Sum-rule bounds on the frontier π polarizability of quinolizinium

Quinolizinium, C₉H₈N⁺, has the SMILES c1cc[n+]2ccccc2c1, whose order numbers its heavy atoms. It is held planar, with these (y, z) in Å and their images under y → −y: C1 (−2.43, 0.70), C2 (−2.39, −0.72), C3 (−1.20, −1.37), N4 (0, −0.67), C8 (1.25, 1.40), C9 (0, 0.73). Hydrogens lie on the outer bisectors, with C–H = 1.09 Å. Ĥ is the Coulomb Hamiltonian of 8 of its 10 valence π electrons (60 electrons in all are frozen) in 9 orbitals: π₂² π₃² π₄² π₅² of Hartree–Fock (RHF) in 6-31G, and the 5 virtual π combinations closest to the STO-3G space. Its rounded integrals define a finite-basis problem, not the continuum one. Energies are in Eh, with totals counted from E(RHF) = −399.564 Eh. The Fock levels are π₂ −0.633 (18% each on C2 and C6), π₃ −0.611 (21% each on C10 and C8), π₄ −0.540 (22% each on C2 and C6), π₅ −0.477 (19% each on C10 and C8), π₆ −0.040 (24% on C9), π₇ −0.016, π₈ 0.078 (16% each on C3 and C5), π₉ 0.190 (19% each on C1 and C7) and π₁₀ 0.276 (17% on C9). Percentages are uncertified weights of orbitals on atoms and, below, of vectors in excitations i → a of the RHF determinant (only the largest are listed).

ψ is the lowest of 2676 ¹A₁ states (in C₂v). An excited state n, at ω above it, has strength s = |⟨n|Y|ψ⟩|², where Y sums the electrons' coordinates. Bound α_yy = 2Σs/ω, and likewise α_zz, in atomic units, from the sums m_k = Σsωᵏ, which are expectation values in ψ, and a sharp floor under ω. Bounds are rounded outwards. Widths are taken from the printed bounds; other table entries, intermediate steps and diagnostics use unrounded values.

Y takes ψ into 2616 excited ¹B₂ states, as 47% π₅ → π₆ and 28% π₄ → π₇. The lowest (62% π₅ → π₆) has ω ≥ Δ = 0.213. Both ψ and Δ come from an untimed diagonalization, and are then verified. The sums are m₀ = 10.9368, m₁ = 3.90731, m₂ = 1.53784 and m₃ = 0.687250. Putting every ω at Δ gives Unsöld's α_yy ≤ 2m₀/Δ = 21.874/0.213 ≈ 103. The mean is a₁ = m₁/m₀ = 0.35726, so by convexity α_yy ≥ 21.874/0.35726 ≈ 61.2. With the variance b₁² = m₂/m₀ − a₁² ≈ 0.01297, the worst case is a 2×2 matrix with elements a₁, b₁ and a* that has one level at Δ. That needs a* = 0.213 + 0.01297/(0.35726 − 0.213) ≈ 0.3029, so α_yy ≤ 21.874/(0.35726 − 0.01297/0.3029) ≈ 69.6. From m₃ the true element is a₂ ≈ 0.6141, and 21.874/(0.35726 − 0.01297/0.6141) ≈ 65.0 is a lower bound again. In general the sums through m_2k fix k Lanczos steps, and α_yy = 2m₀/(a₁ − b₁²/(a₂ − b₂²/…)). As the derivatives of 1/ω alternate in sign, this is too low when cut off after a_k (Gauss), and too high when closed by the a* that puts a pole at Δ (Radau):
k | a_k | b_k | a* | α_yy ≥ | ≤ | width/middle
1 | 0.3573 | 0.1139 | 0.3029 | 61.2 | 69.6 | 13%
2 | 0.6141 | 0.3236 | 0.5496 | 65.0 | 67.0 | 3.0%
3 | 0.9183 | 0.4374 | 0.7318 | 66.02 | 66.55 | 0.80%
4 | 1.164 | 0.5831 | 1.000 | 66.29 | 66.46 | 0.26%
5 | 1.438 | 0.6335 | 1.130 | 66.387 | 66.437 | 0.075%
6 | 1.646 | 0.7470 | 1.294 | 66.416 | 66.432 | 0.024%

The 6 steps take 39 ms. At k = 2, Gauss puts the rounded strengths 9.56 at 0.314 and 1.38 at 0.657, and Radau 2.68 at 0.213, 8.01 at 0.388 and 0.25 at 0.920. The uncertified spectrum's main lines are 1.75 at 0.213 (62% π₅ → π₆), 1.68 at 0.307 (28% π₅ → π₈) and 4.32 at 0.344 (22% π₃ → π₇). Radau's pole at Δ gives 38% of its bound, and the real level 25% of α_yy. The upper side has 28% of the unrounded slack. The oscillator strengths sum to 2m₁ = 7.81, against 8 active electrons.

Z takes ψ into 2675 excited ¹A₁ states, as 33% π₄ → π₆, 29% π₅ → π₇ and 22% π₃ → π₈. The lowest (39% π₄ → π₆) has ω ≥ Δ = 0.269. Here m₀ = 6.532, so α_zz ≤ 13.06/0.269 ≈ 48.6, and then:
k | a_k | b_k | a* | α_zz ≥ | ≤ | width/middle
1 | 0.4084 | 0.1118 | 0.3587 | 31.9 | 35.0 | 9.3%
2 | 0.6657 | 0.2979 | 0.5581 | 33.53 | 34.05 | 1.5%
3 | 0.9308 | 0.3817 | 0.6600 | 33.80 | 33.91 | 0.32%
4 | 1.329 | 0.5391 | 0.7035 | 33.846 | 33.872 | 0.077%

By each table's last row, the difference α_yy − α_zz lies in [32.544, 32.586], and its sign is settled at k = 1. At a frequency ν < 0.213, 2/ω becomes 1/(ω − ν) + 1/(ω + ν). At k = 6, the ν² coefficient of α_yy lies in [760.7, 765.5], and α_yy(ν) in:
ν | k = 1 | k = 2 | k = 6
0.064 | [63.2, 74.2] | [67.7, 70.7] | [69.733, 69.775]
0.13 | [70.5, 95.8] | [77.8, 87.2] | [83.79, 84.20]
0.19 | [85.3, 229.8] | [100, 178] | [137, 153]